# What squares of pair operators can't prove: one N=O bond and one lone pair of dinitrogen trioxide with its O1–N2–N3–O4 dihedral at 150°

Dinitrogen trioxide (N₂O₃, SMILES O=N[N+](=O)[O-], with its heavy atoms numbered from the left), turned about its N2–N3 bond so that the dihedral O1–N2–N3–O4 is 150° (from 180°). Bond lengths in Å: O1–N2 1.16. We keep 6 electrons in 5 delocalized RHF/6-31G orbitals, named by their main parts, and freeze the other 32. Filled in the mean field: 1 = σ(O1–N2) + sp(O1), 2 = σ(O1–N2) − sp(O1), 3 = π(O1–N2). Empty: 4 = π*(O1–N2), 5 = σ*(O1–N2).

H = Σ h_pq E_pq + ½ Σ (pq|rs) (E_pq E_rs − δ_qr E_ps), where E_pq = a†_p↑ a_q↑ + a†_p↓ a_q↓. It is defined by these rounded integrals, in units of 10 millihartree, with h_pq = h_qp and (pq|rs) = (qp|rs) = (rs|pq). Any others are zero.
h11 = −495, h22 = −402, h33 = −358, h44 = −318, h55 = −306, h12 = −7, h15 = −42, h25 = −8, h34 = −47
(11|11) = 86, (11|22) = 66, (11|33) = 64, (11|44) = 62, (11|55) = 77, (22|22) = 80, (22|33) = 57, (22|44) = 56, (22|55) = 62, (33|33) = 58, (33|44) = 58, (33|55) = 61, (44|44) = 62, (44|55) = 63, (55|55) = 78
(12|12) = 11, (13|13) = 9, (14|14) = 5, (15|15) = 15, (23|23) = 4, (24|24) = 5, (25|25) = 10, (34|34) = 20, (35|35) = 3, (45|45) = 4
(11|12) = 8, (11|15) = 11, (11|25) = −2, (11|34) = 9, (22|12) = −7, (22|15) = 7, (22|25) = 9, (22|34) = 16, (33|12) = 2, (33|15) = 5, (33|25) = −1, (33|34) = 5, (44|12) = 4, (44|15) = 1, (44|25) = −4, (44|34) = −1, (55|12) = 9, (55|15) = 4, (55|25) = −4, (55|34) = 1
(12|15) = −4, (12|25) = −7, (12|34) = −9, (13|14) = 4, (13|23) = −2, (13|24) = −5, (13|35) = 1, (13|45) = 5, (14|23) = −3, (14|24) = −2, (14|35) = 3, (14|45) = 1, (15|25) = 7, (15|34) = 12, (23|24) = 3, (23|35) = −1, (23|45) = 1, (24|35) = 1, (24|45) = −2, (25|34) = 10

Proved bounds are rounded outwards, and gaps and percentages come from the printed numbers. Means, estimates and other approximate numbers below are rounded one at a time, so a list of them can miss its exact total in the last digit, and one that shows as zero may just be small.

A lower bound L on the lowest energy E of 6 electrons is proved by writing H − L as a sum of squares |A|² = A†A, plus terms that vanish for 6 electrons. Suppose that each A is a linear combination of annihilators and products of two annihilators, or is the adjoint of one. These are the D and Q conditions on the two-electron density matrix. How high can L be? It can't exceed the mean of H under any linear rule for taking means that gives 1 the mean 1, those vanishing terms the mean 0, and each such square a nonnegative mean, even if no state has those means. The aim is to build such a rule by hand, with as low an energy as possible, and then to find a square of another type that rules it out.

## How pairs couple

The mean-field determinant Φ = |22200⟩ has the energy −2·495 − 2·402 − 2·358 + 86 + 80 + 58 + 4·66 + 4·64 + 4·57 − 2·11 − 2·9 − 2·4 = −1586. Let P_pp = a_p↓ a_p↑ and P_pq = a_q↓ a_p↑ + a_p↓ a_q↑ remove singlet pairs, and let R_pq = (√2 a_q↑ a_p↑, a_q↓ a_p↑ + a_q↑ a_p↓, √2 a_q↓ a_p↓) remove a triplet pair. Write P12 for P_pq with p = 1 and q = 2, and so on. Each of these operators with p ≠ q is √2 times a normalized one.

H moves a normalized pair from the filled orbitals i, j to the empty orbitals a, b with the amplitude (ia|jb) + (ib|ja) for a singlet and (ia|jb) − (ib|ja) for a triplet, except that each doubly occupied orbital brings a factor 1/√2. Where that factor occurs once, we use 0.7, which keeps the numbers rational and just shrinks that excitation by 1%.

| singlet from | to 44 | to 45 | to 55 |
| --- | --- | --- | --- |
| 11 | 5 | 0 | 15 |
| 12 | −2.8 | 0 | 9.8 |
| 13 | 0 | 15 | 0 |
| 22 | 5 | 0 | 10 |
| 23 | 0 | 11 | 0 |
| 33 | 20 | 0 | 3 |

| triplet from | to 45 |
| --- | --- |
| 12 | 0 |
| 13 | −9 |
| 23 | −9 |

## A density matrix that no state has

In a real state, each excitation with the amplitude t has to be paid for with a probability t² of being excited. But pair operators can't tell whether several excitations share the same probability. Choose some filled orbitals and as many empty ones, and let Ω be Φ with all the electrons of the first moved into the second. Match the pairs in the first set one-to-one with those in the second, singlets with singlets and triplets with triplets, and let χ be the sum of those pair excitations of Φ, each with the sign that lowers the energy. Then take means with
ρ = (|Φ⟩⟨Φ| + t |χ⟩⟨Φ| + t |Φ⟩⟨χ| + t² |Ω⟩⟨Ω|)/(1 + t²).
With two or more orbitals in each set, this isn't a positive operator. But if A removes two electrons, with the vectors of coefficients x on the chosen filled pairs and y on the chosen empty ones, then |AΦ| ≥ |x|, |AΩ| ≥ |y| and |⟨Aχ|AΦ⟩| ≤ |x||y|. So the mean of |A|² is at least (|x| − t|y|)²/(1 + t²) ≥ 0. The same holds if A adds two, with x and y exchanged, and operators that add or remove one electron don't see χ at all. With v = −⟨χ|H|Φ⟩, which is the sum of the sizes of the matched amplitudes with each triplet counted three times, and Δ for the energy of Ω above Φ, the mean of H lies (2tv − t²Δ)/(1 + t²) below that in Φ. The best t makes this √(Δ²/4 + v²) − Δ/2. Of the choices that empty just one orbital, the table has only the main ones.

| emptied | filled | v for the best matching | Δ | lowering |
| --- | --- | --- | --- | --- |
| 3 | 4 | 20 | 78 | 4.83 |
| 12 | 45 | 15 + 5 = 20 | 494 | 0.81 |
| 13 | 45 | 15 + 15 + 20 + 3·9 = 77 | 440 | 13.09 |
| 23 | 45 | 10 + 11 + 20 + 3·9 = 68 | 334 | 13.31 |

The best choice has Ω = |20022⟩ and
χ = (−P55†P22 − 0.5 P45†P23 − P44†P33 + 0.5 R45†·R23) Φ.
The best t is the unrounded lowering divided by v, so take t = 0.2. The mean of H is then −1586 − 13.84/1.04 ≤ −1599.30, and no proof from these squares can give a higher L.

For comparison, diagonalizing gives E ≈ −1594.97, and solving the semidefinite program shows that the best such proof gives L ≈ −1611.53 (both computed, not proved). So the true correlation energy is about 8.97, these squares allow 25.53, and ρ accounts for 26% of the difference.

## Looking for a square that it makes negative

The flaw in ρ is that one rare event, Ω, supports many excitations at once. An operator that undoes one electron's excitation can see that, because it meets every pair excitation that this electron is part of. So try squares of A + Σ c B, where A is E_ia, or the spin vector S_ia = ½ a_i† σ a_a with σ the Pauli matrices, and each B is an excitation E_bj or S_bj. Here i and j are among the orbitals that Ω empties, and a and b among those that it fills. Leaving out the factor 1/(1 + t²), the mean of |E_ia|² is 2t², from Ω, that of |E_bj|² is 2, from Φ, and that of E_ia†E_bj is t m, where m = ⟨χ|E_ai E_bj|Φ⟩. Different B have no cross terms. The best coefficients are therefore c = −t m/2, and leave (2 − Σ m²/2) t². For spin vectors, with m = ⟨χ|S_ai·S_bj|Φ⟩, each 2 becomes 1.5.

| A | m | lowest mean, divided by t² |
| --- | --- | --- |
| E25 | −2 with E52, −4 with E43 | −8.00 |
| E34 | −4 with E52, −2 with E43 | −8.00 |

The lowest mean is exactly zero for the other choices of A, which are E24, E35, S24, S25, S34 and S35.

So ρ fails the G condition. Take the square |E25 + 0.2 E52 + 0.4 E43|². Its values in Φ, between Φ and χ, and in Ω are 0.4, −2 and 2, so its mean is
(0.4 − 4 t + 2 t²)/(1 + t²) ≈ −0.31.
A square can't have a negative mean in any state, so no state, pure or mixed, has the one- and two-electron density matrices of ρ.

## What such squares add to the proof

A square can raise L only if it is negative under every rule that reaches L, and it stays useful in a tight proof only if it is nearly zero in the true ground state. These can pull apart, so beside each of the most negative ones, up to five in all, try the same operators with the coefficients that make it smallest in the ground state. The last column is the rise in the best L when that one square is allowed too (computed, not proved).

| operator to square | mean with ρ | mean in the ground state | rise in L |
| --- | --- | --- | --- |
| E25 + 0.2 E52 + 0.4 E43 | −0.308 | 0.256 | 1.90 |
| E25 + 0.04 E52 + 0.08 E43 | −0.062 | 0.002 | 0.58 |
| E34 + 0.4 E52 + 0.2 E43 | −0.308 | 0.230 | 1.82 |
| E34 + 0.07 E52 + 0.21 E43 | −0.098 | 0.018 | 0.77 |

## Result

It is proved that squares of pair operators alone can't give a bound above −1599.30 for this Hamiltonian, which is about 43 millihartree below the computed E. With all the squares in the last table they would give about −1609.12, and with every square of a one-electron operator (the full G condition) about −1595.32.